Delsarte–Yudin bounds for 97 pure states on ℂP⁶ with the long-range repulsion −r^(3/2)

N = 97 pure states of a system with 7 levels act as classical particles. Unit vectors x and y have the distance r = √(1 − |⟨x,y⟩|²). The energy E sums −r^(3/2) over all 4656 pairs, and E₀ is its minimum.

Bounds are rounded outwards (lower ones down, upper ones up). Gaps come from the printed bounds.

With t = |⟨x,y⟩|², a pair has f(t) = −(1 − t)^(3/4). The zonal polynomials of ℂP⁶ are P₁ = (7t − 1)/6, P₂ = (36t² − 16t + 1)/21, P₃ = (165t³ − 135t² + 27t − 1)/56, P₄ = (715t⁴ − 880t³ + 330t² − 40t + 1)/126, … By the addition theorem, each structure factor S_k = 1 + (2/97) Σ_pairs P_k(t) is a sum of squares. For h = Σ c_k P_k,
E = 4704.5 c₀ − 48.5 h(1) + Σ_pairs (f − h) + 48.5 Σ_(k≥1) c_k S_k,
so E₀ ≥ 4704.5 c₀ − 48.5 h(1) if h ≤ f and c₁, c₂, … ≥ 0.

Where should h touch f? The uniform moments are ⟨t^j⟩ = 1/7, 1/28, 1/84, … If S₁ to S_m vanished, a particle's 96 partners would have Σ t^j = 97⟨t^j⟩ − 1 = 90/7, 69/28, 13/84, … up to j = m. Rule m, the Gauss or Radau quadrature for these sums, puts w partners at each root t of a polynomial. As f's derivatives are nonnegative, its Hermite interpolant there is an h ≤ f. Each has c_k ≥ 0, and proves E₀ ≥ 48.5 Σ w f. The last column is the rule's own 1 + Σ w P_(m+1)(t), which no real configuration can make negative. All entries are calculated from the unrounded t and w.
m | polynomial | t (w) | f(t) | lower bound | S_(m+1)
1 | 112t − 15 | 0.134 (96) | −0.8978 | −4180.02 | −1.3
2 | t(120t − 23) | 0 (28.92), 0.192 (67.08) | −1.000, −0.8525 | −4176.112 | 0.94
At m = 3, 576t² + 136t − 33 has a root outside (0, 1). Rule 2 has S₄ = 1.3, S₅ = 0.74, S₆ = 1.1, S₇ = 0.97, S₈ = 1.0, and nothing negative up to k = 14, so by duality those degrees add nothing.

For an explicit h of degree 2, round the nodes to 0, 0.2, 0.2 (doubled where h is tangent). Calculated unrounded and shown to 6 decimals, f's divided differences are
order 0: −1, −0.845897, −0.845897
order 1: 0.770515, 0.793028
order 2: 0.112568
h = −1 + 0.770515t + 0.112568t(t − 0.2)
= −1 + 0.748001t + 0.112568t²
= −0.889122 + 0.684027 P₁ + 0.065664 P₂.
Here f − h = t(t − 0.2)² f⁽³⁾(ξ)/6 ≥ 0, h(1) = −0.139431 and E₀ ≥ −4176.12.

The best of 35 numerical descents has, numerically, 97 inequivalent sites, with t from 1×10⁻⁵ to 0.318. Its verified energy gives −4176.112 ≤ E₀ ≤ −4175.983. Random positions average −4138.67, so the correlation energy (the amount that the upper bound saves) is 37.31. Relative to the correlation energy, the gap is 11% at degree 1 and 0.35% at 2.

Of the remaining gap of 0.129, Σ (f − h) supplies 97.6% (all shares are uncertified, and from unrounded values). Here the trial's pairs are assigned to the relaxed optimum's nearest shell in t:
r | partners, relaxed | partners, trial | share of gap
0.899 | 67.1 | 59.71 | 53.0%
1.000 | 28.9 | 36.29 | 44.6%
The S_k supply 2.4%. Forbidding P_k at degree 2 adds the last column to the relative gap. A 0 means zero within the solvers' tolerance.
k | c_k | relaxed S_k | trial S_k | share of gap | loss
1 | 0.684 | 0 | 1.5×10⁻⁷ | under 0.1% | 1300%
2 | 0.0651 | 0 | 0.00099 | 2.4% | 10%

No slack term can exceed the gap, so a ground state has every r ≥ 0.05 (by interval bounds on the last f − h; the trial's least is 0.826) and S₁ ≤ 0.129/(48.5c₁) ≤ 0.0039.